Confining the equilibrium size of ³A₁ in two electrons on four charges 3/4 (regular tetrahedron)

Two electrons move in the continuum around fixed point charges: X(1), X(2), X(3) and X(4) form a regular tetrahedron of edge R. In atomic units Ĥ = h₁ + h₂ + 1/r₁₂ + C/R, with h = −∇²/2 − (3/4)/r_X(1) − (3/4)/r_X(2) − (3/4)/r_X(3) − (3/4)/r_X(4). Here C/R is the centres' exact repulsion, so C is 6·(9/16)/1 = 3.375. The point group is Td, with X(1) at (0.35, 0.35, 0.35)R, X(2) at (−0.35, −0.35, 0.35)R, X(3) at (0.35, −0.35, −0.35)R and X(4) at (−0.35, 0.35, −0.35)R. E(R) is the lowest level in ³A₁ (totally symmetric). Where is its minimum, with the shape held fixed?

Bounds are rounded outwards (lower ones down, upper ones up), and each chord's constant term comes from its rounded slope. Gaps and the percentage come from the printed numbers, and the gaps are rounded up.

At each size, h is replaced by certified lower bounds on its levels, and 1/r₁₂ by the smaller (Q r₁₂ Q)⁻¹ on a set Q of orbital pairs. That is Bazley's lower bound on E, and it also gives a ρ below the next level. A normalized ψ of K correlated Gaussians gives the upper bound λ, with residual r = (Ĥ − λ)ψ. For a shift c that makes Ĥ + c positive, (Ĥ − E)(Ĥ − ρ)/(Ĥ + c) ≥ 0. This weighted form of Temple's inequality puts E within the gap μ(ρ + c)/(ρ − λ) of λ, for a certified μ ≥ ⟨r|(Ĥ + c)⁻¹|r⟩, rounded up far enough to cover the rounding of λ. An uncertified scan with a small basis locates the well and guides the choice of sizes. At R = 3.95, where ρ = −0.374 and c = 1.956:

K | λ | weighted gap
8 | −0.4098 | 0.00194·1.582/0.0358 ≤ 0.0858
16 | −0.4106 | 0.000276·1.582/0.0366 ≤ 0.0120
32 | −0.41076 | 3.70×10⁻⁵·1.582/0.03676 ≤ 0.00160
64 | −0.410777 | 4.01×10⁻⁶·1.582/0.036777 ≤ 0.000173

The well's lowest upper bound is U = −0.410777, at R = 3.95. Other sizes, each with its own c, can do with fewer Gaussians where they lie well above that:

R | Bazley | ρ | K | λ | weighted gap | best lower bound L | seconds
2.2 | −0.3221 | −0.205 | 8 | −0.3200 | 0.00117·2.461/0.1150 ≤ 0.0251 | −0.3221 | 18
3.4 | −0.4078 | −0.330 | 64 | −0.4067135 | 3.26×10⁻⁶·1.688/0.0767135 ≤ 0.0000718 | −0.4067853 | 68
3.78 | −0.4116 | −0.344 | 64 | −0.4104643 | 4.04×10⁻⁶·1.634/0.0664643 ≤ 0.0000994 | −0.4105637 | 72
3.95 | −0.4123 | −0.374 | 64 | −0.410777 | 4.01×10⁻⁶·1.582/0.036777 ≤ 0.000173 | −0.410950 | 67
4.13 | −0.4124 | −0.377 | 64 | −0.410476 | 4.49×10⁻⁶·1.576/0.033476 ≤ 0.000212 | −0.410688 | 70
4.45 | −0.4106 | −0.379 | 64 | −0.408806 | 5.59×10⁻⁶·1.573/0.029806 ≤ 0.000296 | −0.409102 | 60
5.5 | −0.4011 | −0.379 | 64 | −0.399441 | 7.37×10⁻⁶·1.618/0.020441 ≤ 0.000584 | −0.400025 | 61
5.9 | −0.3983 | −0.377 | 64 | −0.39631 | 1.25×10⁻⁵·1.641/0.01931 ≤ 0.00107 | −0.39738 | 66
6.4 | −0.3973 | −0.375 | 64 | −0.39454 | 1.25×10⁻⁵·1.668/0.01954 ≤ 0.00107 | −0.39561 | 55
6.8 | −0.3990 | −0.377 | 64 | −0.39591 | 1.29×10⁻⁵·1.697/0.01891 ≤ 0.00116 | −0.39707 | 61
7.3 | −0.4033 | −0.378 | 64 | −0.400110 | 9.95×10⁻⁶·1.73/0.022110 ≤ 0.000779 | −0.400889 | 79
8 | −0.4088 | −0.405 | 64 | −0.40595 | 8.98×10⁻⁶·1.744/0.00095 ≤ 0.01649 | −0.4088 | 57
8.6 | −0.4119 | −0.402 | 64 | −0.40938 | 5.72×10⁻⁶·1.776/0.00738 ≤ 0.00138 | −0.41076 | 65

Scaling lengths by R turns R²Ĥ into a kinetic energy plus R times a fixed potential, so R²E is concave and lies above its chords. Between sizes a and b, R²(E − U) is therefore at least its own chord less |U|(R − a)(b − R). Give each size with L > U the reach w = R√((L − U)/|U|), rounded down. By Cauchy–Schwarz, E stays above U between two sizes whose reaches add up to more than the step between them:

R | L − U | w | w + next w, against the step
2.2 | 0.088677 | 1.02 | 1.355 > 1.2
3.4 | 0.0039917 | 0.335 | 0.4211 > 0.38
3.78 | 0.0002133 | 0.0861 | —
3.95 | −0.000173 | no reach | —
4.13 | 0.000089 | 0.0607 | 0.3447 > 0.32
4.45 | 0.001675 | 0.284 | 1.173 > 1.05
5.5 | 0.010752 | 0.889 | 1.949 > 0.4
5.9 | 0.013397 | 1.06 | 2.28 > 0.5
6.4 | 0.015167 | 1.22 | 2.46 > 0.4
6.8 | 0.013707 | 1.24 | 2.37 > 0.5
7.3 | 0.009888 | 1.13 | 1.684 > 0.7
8 | 0.001977 | 0.554 | 0.6093 > 0.6
8.6 | 0.000017 | 0.0553 | —

For small R, uniting the centres and dropping the electrons' repulsion (1s 2s, charge 3) gives E ≥ −5.625 + 3.375/R, which is at least 0.00 up to R = 0.6. Its reach there is 0.6, and 1.62 > 1.6 joins it to R = 2.2. Over R ≤ 8.6, then, E is lowest between R = 3.78 and 4.13 (±4.4%), which proves a local minimum. The chords there, rounded down to R²E ≥ 6.264144 − 3.209112R and 6.605966 − 3.295649R, keep E above −0.41101 and −0.41105, so that minimum is in [−0.41105, −0.410777]. E is at least −0.39561 at R = 6.4 and down to −0.40938 or less at 8.6, so a barrier separates the well from the latter size. Scaling a trial function of kinetic energy T from its own size a gives E(R) ≤ T(a/R)² + (λ − T)(a/R). That is weakest between R = 5.9 and 6.4, where T = 0.3584 and 0.3949, and keeps E below −0.393 all the way. So the barrier is between 0.015167 and 0.01805 high. The minimum is at least 0.15145 above separated centres with one 1s electron on a charge 3/4 and one 1s electron on another charge 3/4 (−9/32 − 9/32 = −0.5625). Bazley's bounds alone first exceed U at R = 3.4 and 4.45, going outwards.